Moments of a positive wave function for a sextic potential in three dimensions

(a) A particle in three dimensions has H = −∇² + V with V = r⁶/4 + r⁴ − r² (ħ²/2m = 1). E₀ is its lowest energy with angular momentum ℓ = 1. Enclose E₀ by the method of Handy and Bessis, with no trial state.
(b) As in (a), with V = r⁶/4 + r⁴ − 4r².

Bounds are rounded outwards (lower ones down, upper ones up). Gaps and percentages come from the rounded numbers as printed.

(a) Writing ψ = rYf(r), with Y a spherical harmonic, makes f a radial function in 5 dimensions, with ∇²f = f″ + 4f′/r and weight r⁴.

The lowest eigenfunction f is positive, so μₙ = (r²ⁿ e^(−r⁴/8 − r²/2), f) are moments of a positive measure; set μ₀ = 1. Moving H onto the test function gives Eμₙ = (H(r²ⁿ e^(−r⁴/8 − r²/2)), f), which fixes each next moment.

Eμ₀ = 5μ₀ + 3μ₁/2 gives μ₁ = (2E − 10)/3. Now μ₁ ≥ 0, that is E ≥ 5.

Eμ₁ = −10μ₀ + 9μ₁ + 7μ₂/2 gives μ₂ = (4E² − 56E + 240)/21. By Cauchy–Schwarz, μ₀μ₂ − μ₁² ≥ 0, that is −4E² + 28E + 5 ≥ 0. Its real zeros are near −0.174 and 7.1742. It is negative for E ≥ 7.18, so E₀ < 7.18.

Eμ₂ = −28μ₁ + 13μ₂ + 11μ₃/2 gives μ₃ = (8E³ − 216E² + 2720E − 10160)/231. By Cauchy–Schwarz, μ₁μ₃ − μ₂² ≥ 0, that is −4E⁴ + 84E³ − 151E² − 2310E + 4850 ≥ 0. Its real zeros are near −4.95, 2.12, 6.7913 and 17.0. It is negative on [5, 6.79], so E₀ > 6.79.

Eμ₃ = −54μ₂ + 17μ₃ + 15μ₄/2 gives μ₄ = (16E⁴ − 704E³ + 17536E² − 179328E + 630560)/3465. By Cauchy–Schwarz, μ₂μ₄ − μ₃² ≥ 0, that is −4E⁶ + 172E⁵ − 1643E⁴ − 7612E³ + 120202E² − 512420E + 1817100 ≥ 0. Its real zeros are near −8.81, 6.97126, 16.6 and 25.6. It is negative on [6.972, 7.18], so E₀ < 6.972.

So 6.790 ≤ E₀ ≤ 6.972, a gap of 2.6% of the height above the bottom of the well (7.13). Numerically (uncertified) E₀ ≈ 6.9089. On the same scale the lower bounds 5.000 and 6.790 miss it by 27% and 1.7%, and the upper bounds 7.180 and 6.972 by 3.8% and 0.88%.

(b) Eμ₀ = 5μ₀ − 3μ₁/2 gives μ₁ = (10 − 2E)/3. Now μ₁ ≥ 0, that is E ≤ 5.

Eμ₁ = −10μ₀ + 9μ₁ + μ₂/2 gives μ₂ = (−4E² + 56E − 120)/3. By Cauchy–Schwarz, μ₀μ₂ − μ₁² ≥ 0, that is −4E² + 52E − 115 ≥ 0. Its real zeros are near 2.82577 and 10.2. It is negative for E ≤ 2.825, so E₀ > 2.825.

Eμ₂ = −28μ₁ + 13μ₂ + 5μ₃/2 gives μ₃ = (−8E³ + 216E² − 1808E + 3680)/15. By Cauchy–Schwarz, μ₁μ₃ − μ₂² ≥ 0, that is −4E⁴ + 108E³ − 919E² + 2610E − 2200 ≥ 0. Its real zeros are near 1.52, 2.877216, 10.0 and 12.6. It is negative on [2.8773, 5], so E₀ < 2.8773.

Eμ₃ = −54μ₂ + 17μ₃ + 9μ₄/2 gives μ₄ = (−16E⁴ + 704E³ − 13120E² + 99072E − 189920)/135. By Cauchy–Schwarz, μ₂μ₄ − μ₃² ≥ 0, that is −4E⁶ + 196E⁵ − 3299E⁴ + 23156E³ − 67454E² + 111580E − 123900 ≥ 0. Its real zeros are near 2.864994, 10.1, 12.7 and 22.0. It is negative on [2.825, 2.8649], so E₀ > 2.8649.

So 2.8649 ≤ E₀ ≤ 2.8773, a gap of 0.21% of the height above the bottom of the well (5.83). Numerically (uncertified) E₀ ≈ 2.86795. On the same scale the lower bounds 2.8250 and 2.8649 miss it by 0.74% and 0.052%, and the upper bounds 5.0000 and 2.8773 by 37% and 0.16%.